A massless particle in an algebraic well: local-energy bounds for a nonlocal operator

In the continuum in three dimensions (ħ = c = 1), H = |p| + V(r), where |p| = √(−∇²) and V = −15/(1 + r⁴). Bound the lowest level E for ℓ = 0, ℓ = 1 and ℓ = 3. Gaps are relative to the binding energy.

Bounds are rounded outwards (lower ones down, upper ones up). Gaps come from the printed numbers.

Dividing out r^ℓ turns each sector into the radial problem in D = 3 + 2ℓ dimensions. The kernel of |p| is negative off the diagonal, so Barta's inequality survives: E ≥ inf L, with L = V + (|p|ψ)/ψ, for any positive ψ. Take ψ = z^h Q(z), with z = a²/(a² + r²), h = (D + 1)/2 and a polynomial Q. Since z^h is the Poisson kernel, |p| acts on it by a derivative in a, and further derivatives give |p|z^(h+j) = z^h Tⱼ(z)/a, with T₀ = 2hz − 1 and Tⱼ₊₁ = Tⱼ + [Tⱼ/2 − (1 − z)(hTⱼ + zTⱼ′)]/(h + j). For each number of terms, a is chosen anew and linear programs choose Q, which is rounded to integers, and interval arithmetic proves each infimum. The tables show L at a few radii, the Ritz upper bound from the same functions, and the gap between the two bounds.

For ℓ = 0, D = 3, and the recursion starts with T₀ = −1 + 4z, T₁ = −1/4 − 2z + 6z², T₂ = −1/8 − z/2 − 3z² + 8z³ and T₃ = −5/64 − z/4 − 3z²/4 − 4z³ + 10z⁴.
- a = 0.6 and Q = 1 give L = V + (−5 + 20z)/3 ≥ −11.86, tightest at r ≈ 0.50. This ψ has ⟨|p|⟩ = 5/2 and ⟨V⟩ ≈ −13.178.
- a = 0.5 and Q = 8 − 5z give L = V + (−27 + 168z − 120z²)/(2Q) ≥ −11.67, tightest at r ≈ 0.50.
- a = 1.2 and Q = 3 − 12z + 13z² give L = V + (−65 + 1180z − 4440z² + 4160z³)/(48Q) ≥ −11.39, tightest at r ≈ 0.49.
- a = 1 and Q = 12 − 61z + 101z² − 46z³ give L = V + (−185 + 4192z − 20304z² + 31744z³ − 14720z⁴)/(32Q) ≥ −11.23, tightest at r ≈ 0 and 0.47.
- a = 0.8 and Q = 13 − 73z + 71z² + 355z³ − 591z⁴ + 247z⁵ give L ≥ −11.15, tightest at r ≈ 0.26, 0.57 and 1.1.
terms | L(0.08) | L(0.25) | L(0.5) | L(1) | L(2.5) | lower | upper | gap | lower bound's time
1 | −10.12 | −10.93 | −11.85 | −7.40 | −1.68 | −11.86 | −10.678 | 11% | 8 ms
2 | −11.36 | −11.12 | −11.66 | −7.37 | −1.70 | −11.67 | −10.833 | 7.5% | 0.2 s
3 | −10.69 | −11.01 | −11.38 | −10.30 | 0.10 | −11.39 | −11.051 | 3.1% | 0.2 s
4 | −11.20 | −11.16 | −11.22 | −11.16 | 0.12 | −11.23 | −11.091 | 1.3% | 0.3 s
6 | −10.965 | −11.147 | −11.137 | −11.080 | −0.84 | −11.15 | −11.1114 | 0.35% | 0.4 s
With up to eight terms Ritz reaches −11.1116, which leaves a gap of 0.35% of the binding energy, itself about 11.1.

For ℓ = 1, D = 5, and the recursion starts with T₀ = −1 + 6z, T₁ = −1/6 − 2z + 8z², T₂ = −1/16 − 3z/8 − 3z² + 10z³ and T₃ = −1/32 − 3z/20 − 3z²/5 − 4z³ + 12z⁴.
- a = 0.6 and Q = 1 give L = V + (−5 + 30z)/3 ≥ −9.98, tightest at r ≈ 0.56. This ψ has ⟨|p|⟩ = 25/6 and ⟨V⟩ ≈ −13.099.
- a = 0.8 and Q = 1 + 21z give L = V + (−45 − 360z + 1680z²)/(8Q) ≥ −9.77, tightest at r ≈ 0.55.
- a = 1.2 and Q = 9 − 34z + 34z² give L = V + (−655 + 13110z − 44880z² + 40800z³)/(144Q) ≥ −9.45, tightest at r ≈ 0.52.
- a = 1 and Q = 9 − 46z + 76z² − 35z³ give L = V + (−479 + 11784z − 55200z² + 86400z³ − 40320z⁴)/(96Q) ≥ −9.34, tightest at r ≈ 0.50.
- a = 0.8 and Q = 14 − 81z + 76z² + 407z³ − 710z⁴ + 312z⁵ give L ≥ −9.247, tightest at r ≈ 0.32 and 0.61.
terms | L(0.1) | L(0.3) | L(0.6) | L(1.2) | L(3) | lower | upper | gap | lower bound's time
1 | −6.94 | −8.55 | −9.95 | −4.55 | −1.46 | −9.98 | −8.932 | 11% | 7 ms
2 | −7.91 | −8.89 | −9.71 | −4.83 | −3.39 | −9.77 | −9.146 | 6.8% | 0.1 s
3 | −8.61 | −9.08 | −9.38 | −7.94 | 0.39 | −9.45 | −9.107 | 3.7% | 0.1 s
4 | −9.28 | −9.24 | −9.28 | −7.18 | 0.28 | −9.34 | −9.187 | 1.7% | 0.2 s
6 | −8.604 | −9.243 | −9.246 | −8.794 | −0.168 | −9.247 | −9.2089 | 0.41% | 0.3 s
With up to eight terms Ritz reaches −9.2091, which leaves a gap of 0.41% of the binding energy, itself about 9.21.

For ℓ = 3, D = 9, and the recursion starts with T₀ = −1 + 10z, T₁ = −1/10 − 2z + 12z², T₂ = −1/40 − z/4 − 3z² + 14z³ and T₃ = −1/112 − z/14 − 3z²/7 − 4z³ + 16z⁴.
- a = 0.8 and Q = 1 give L = V + (−5 + 50z)/4 ≥ −6.54, tightest at r ≈ 0.59. This ψ has ⟨|p|⟩ = 45/8 and ⟨V⟩ ≈ −10.989.
- a = 0.8 and Q = 1 + 21z give L = V + (−31 − 320z + 2520z²)/(8Q) ≥ −6.41, tightest at r ≈ 0.63.
- a = 1.2 and Q = 5 − 18z + 17z² give L = V + (−145 + 3270z − 10680z² + 9520z³)/(48Q) ≥ −6.11, tightest at r ≈ 0.58.
- a = 1 and Q = 50 − 259z + 434z² − 207z³ give L = V + (−18537 + 517600z − 2419920z² + 3866240z³ − 1854720z⁴)/(560Q) ≥ −6.01, tightest at r ≈ 0 and 0.59.
- a = 0.8 and Q = 69 − 543z + 1493z² − 1303z³ + 9z⁴ + 302z⁵ give L ≥ −5.925, tightest at r ≈ 0.40 and 0.66.
terms | L(0.12) | L(0.4) | L(0.8) | L(1.5) | L(4) | lower | upper | gap | lower bound's time
1 | −4.02 | −5.88 | −5.64 | −0.96 | −0.83 | −6.54 | −5.364 | 20% | 8 ms
2 | −3.00 | −5.32 | −5.87 | −1.99 | −2.80 | −6.41 | −5.809 | 10% | 0.1 s
3 | −4.90 | −5.81 | −5.82 | 0.12 | 0.27 | −6.11 | −5.763 | 5.9% | 0.2 s
4 | −5.91 | −5.84 | −5.85 | 0.06 | 0.15 | −6.01 | −5.871 | 2.4% | 0.2 s
6 | −2.925 | −5.923 | −5.879 | −1.155 | −0.001 | −5.925 | −5.8892 | 0.61% | 0.5 s
With up to eight terms Ritz reaches −5.8895, which leaves a gap of 0.60% of the binding energy, itself about 5.89.

The step from ℓ = 0 to ℓ = 1 is between 1.864 and 1.941.